The 5fδ level of SN²²⁺ at R = 3 bohr

An electron in ℝ³ has H = −½Δ − 16/r_A − 7/r_B in atomic units, with A and B fixed 3 apart. In ξ = (r_A+r_B)/3 and η = (r_B−r_A)/3, 5fδ has axial angular momentum m = 2, one node in ξ and one node in η. We enclose the 5fδ eigenvalue E.

Bounds are rounded outwards (lower ones down, upper ones up). Gaps and percentages come from the printed numbers, unless stated otherwise.

At R = 0 the level is the 5f state of charge 23, at −529/50. 4dδ and 5fδ never cross, so at large R they end at −8 (n = 4 on A) and −128/25 (n = 5 on A), 5fδ with parabolic numbers n₁ = 1, n₂ = 1.

With E = −(2/9)p², 2r_Ar_B(H−E) splits into
X = −∂(ξ²−1)∂ + 4/(ξ²−1) + p²(ξ²−1) − 69ξ on ξ > 1 and Y = −∂(1−η²)∂ + 4/(1−η²) + p²(1−η²) − 27η on |η| < 1.
Let α be X's second eigenvalue, and β Y's second. Both grow with p, and they cancel at the p of 5fδ. So any p and λ with α ≥ λ ≥ −β prove E ≥ −(2/9)p², and the reverse inequalities prove the reverse.

For a lower bound take p = 5.75 and λ = −31, and put ν = 69/2p = 6 and x = 11.5(ξ−1). Expand in Laguerre functions, f = x e^(−x/2) Σ cₖLₖ⁽²⁾(x), whose squared norms go as the binomials C(k+2,2). X is the diagonal 23(k+3/2) − ν(ν−1) − 69, plus D†D with D = x d/dx + x/2 − 5, minus 23/(x+23). D†D is a sum of squares that link neighbouring k. The last term is −1 plus more squares, since f²x/(x+23) is the minimum of (f−d)² + xd²/23 over a second series d with coefficients dₖ. Dropping the squares that reach k ≥ 4 can only lower X + 31. It leaves a diagonal tail ≥ 57.5 and this form, exact in the proof and rounded here:
−34.5c₀² − 34.5c₁² + 69c₂² + 345c₃² + (4c₀ + 3c₁)² + 3(3c₁ + 4c₂)² + 6(2c₂ + 5c₃)² + (c₀ − d₀)² + 3(c₁ − d₁)² + 6(c₂ − d₂)² + 10(c₃ − d₃)² + 0.1304(d₀ − d₁)² + 0.5217(d₁ − d₂)² + 1.304(d₂ − d₃)².
Gaussian elimination, here and below on the exact form, gives the pivots 1.13 (d₀), −18.4 (c₀), 3.64 (d₁), 9.73 (c₁), 7.73 (d₂), 11.4 (c₂), 11.0 (d₃), 185 (c₃). Each negative one counts an eigenvalue under λ, and with one negative pivot, α ≥ −31.

On series Σ (2l+1)uₗPₗ⁽²⁾(η) of associated Legendre functions, Y − 31 has the form Σ C(l+2,4)[(2l+1)(l²+l−58)uₗ² + 27(l+3)(uₗ−uₗ₊₁)² + 33.0625(l+3)(l+4)(uₗ−uₗ₊₂)²/(2l+3)]. Dropping the squares that reach l ≥ 11 leaves a tail ≥ 74 and this symmetric 9×9 band matrix:
l | diagonal | to l+1 | to l+2 | pivot
2 | 16.70 | −135 | −141.7 | 16.7
3 | 106.5 | −810 | −771.5 | −985
4 | 1181 | −2835 | −2525 | 3862
5 | 6795 | −7560 | −6409 | 6960
6 | 26421 | −17010 | −13886 | 14602
7 | 80615 | −34020 | −26956 | 32741
8 | 208493 | −62370 | −48236 | 94085
9 | 396886 | −106920 | – | 246644
10 | 695696 | – | – | 562988
With one negative pivot, β ≥ 31 and E ≥ −(2/9)(5.75)² ≥ −7.35.

For an upper bound keep every square, but set the coefficients with k ≥ 4 or l ≥ 11 to zero, which can only raise α and β. At p = 5.7, λ = −31.5 and ν = 115/19, X + 31.5 gives
−34.88c₀² − 36.25c₁² + 64.31c₂² + 335.2c₃² + (4.053c₀ + 3c₁)² + 3(3.053c₁ + 4c₂)² + 6(2.053c₂ + 5c₃)² + 10(1.053c₃)² + (c₀ − d₀)² + 3(c₁ − d₁)² + 6(c₂ − d₂)² + 10(c₃ − d₃)² + 0.1316(d₀ − d₁)² + 0.5263(d₁ − d₂)² + 1.316(d₂ − d₃)² + 2.632d₃²,
with pivots 1.13 (d₀), −18.3 (c₀), 3.64 (d₁), 9.17 (c₁), 7.74 (d₂), −5.04 (c₂), 13.8 (d₃), 1234 (c₃), so α < −31.5. Y − 31.5 gives Σ C(l+2,4)[(2l+1)(l²+l−58.5)uₗ² + 27(l+3)(uₗ−uₗ₊₁)² + 32.49(l+3)(l+4)(uₗ−uₗ₊₂)²/(2l+3)]:
l | diagonal | to l+1 | to l+2 | pivot
2 | 11.74 | −135 | −139.2 | 11.7
3 | 75.6 | −810 | −758.1 | −1476
4 | 1068 | −2835 | −2481 | 3353
5 | 6479 | −7560 | −6298 | 6107
6 | 25682 | −17010 | −13646 | 11333
7 | 79092 | −34020 | −26489 | 12836
8 | 205632 | −62370 | −47401 | −143539
9 | 472931 | −106920 | – | 689282
10 | 990671 | – | – | 1.00×10⁶
With 2 negative pivots, β < 31.5 and E < −7.22.

Keeping N Laguerre and L Legendre terms, and tuning p, gives these bounds on E. The spreads are the distances between the two bounds on α, and on β, at the true p.
N | L | α spread | β spread | lower | upper | gap/(−E) | time
0 | 0 | – | – | −20.0 | none | – | 8 ms
3 | 3 | 0.5 | 38 | −13.3 | −6.3 | 96% | 8 ms
3 | 5 | 0.5 | 11 | −8.31 | −7.02 | 18% | 8 ms
3 | 7 | 0.5 | 2 | −7.61 | −7.25 | 4.9% | 8 ms
4 | 9 | 0.003 | 0.06 | −7.2983 | −7.2917 | 0.091% | 8 ms
4 | 11 | 0.003 | 0.0005 | −7.29254 | −7.29216 | 0.0052% | 8 ms
5 | 13 | 5×10⁻⁹ | 2×10⁻⁶ | −7.29225255 | −7.29225228 | 3.7×10⁻⁶% | 10 ms
The first row, with no squares, solves 10p + 34.5/p − 1190.25/p² = 85. With long cuts but one whole group of squares omitted, the bound is −12.0 without p²(1−η²) (65% too low), −11.1 without 27(1−η) (52% too low), −8.38 without D†D (15% too low) and −7.313 without the differences of the dₖ (0.28% too low).

Uncertified, the eigenfunctions of X and Y for 5fδ have ⟨ξ⟩ = 1.506, ⟨ξ²⟩ = 2.405, ⟨η⟩ = 0.498 and ⟨η²⟩ = 0.341. So ⟨1/r_A⟩ = (2/3)(1.506 + 0.498)/(2.405 − 0.341) = 0.647, ⟨1/r_B⟩ = (2/3)(1.506 − 0.498)/(2.405 − 0.341) = 0.326. Their unrounded values give ⟨−½Δ⟩ = 5.34 and, by the virial theorem, dE/dR = 0.65.

Going through the components of 5f, cuts that reach a gap of 0.01% before rounding give:
level | ξ, η nodes | p | N | L | E
5fσ | 1, 3 | 6.9 | 4 | 13 | [−10.579, −10.577]
5fπ | 1, 2 | 5.9 | 5 | 12 | [−7.7400, −7.7397]
5fδ | 1, 1 | 5.7 | 4 | 11 | [−7.2926, −7.2921]
5fφ | 1, 0 | 5.6 | 4 | 9 | [−7.0306, −7.0303]
This proves 5fσ < 5fπ < 5fδ < 5fφ.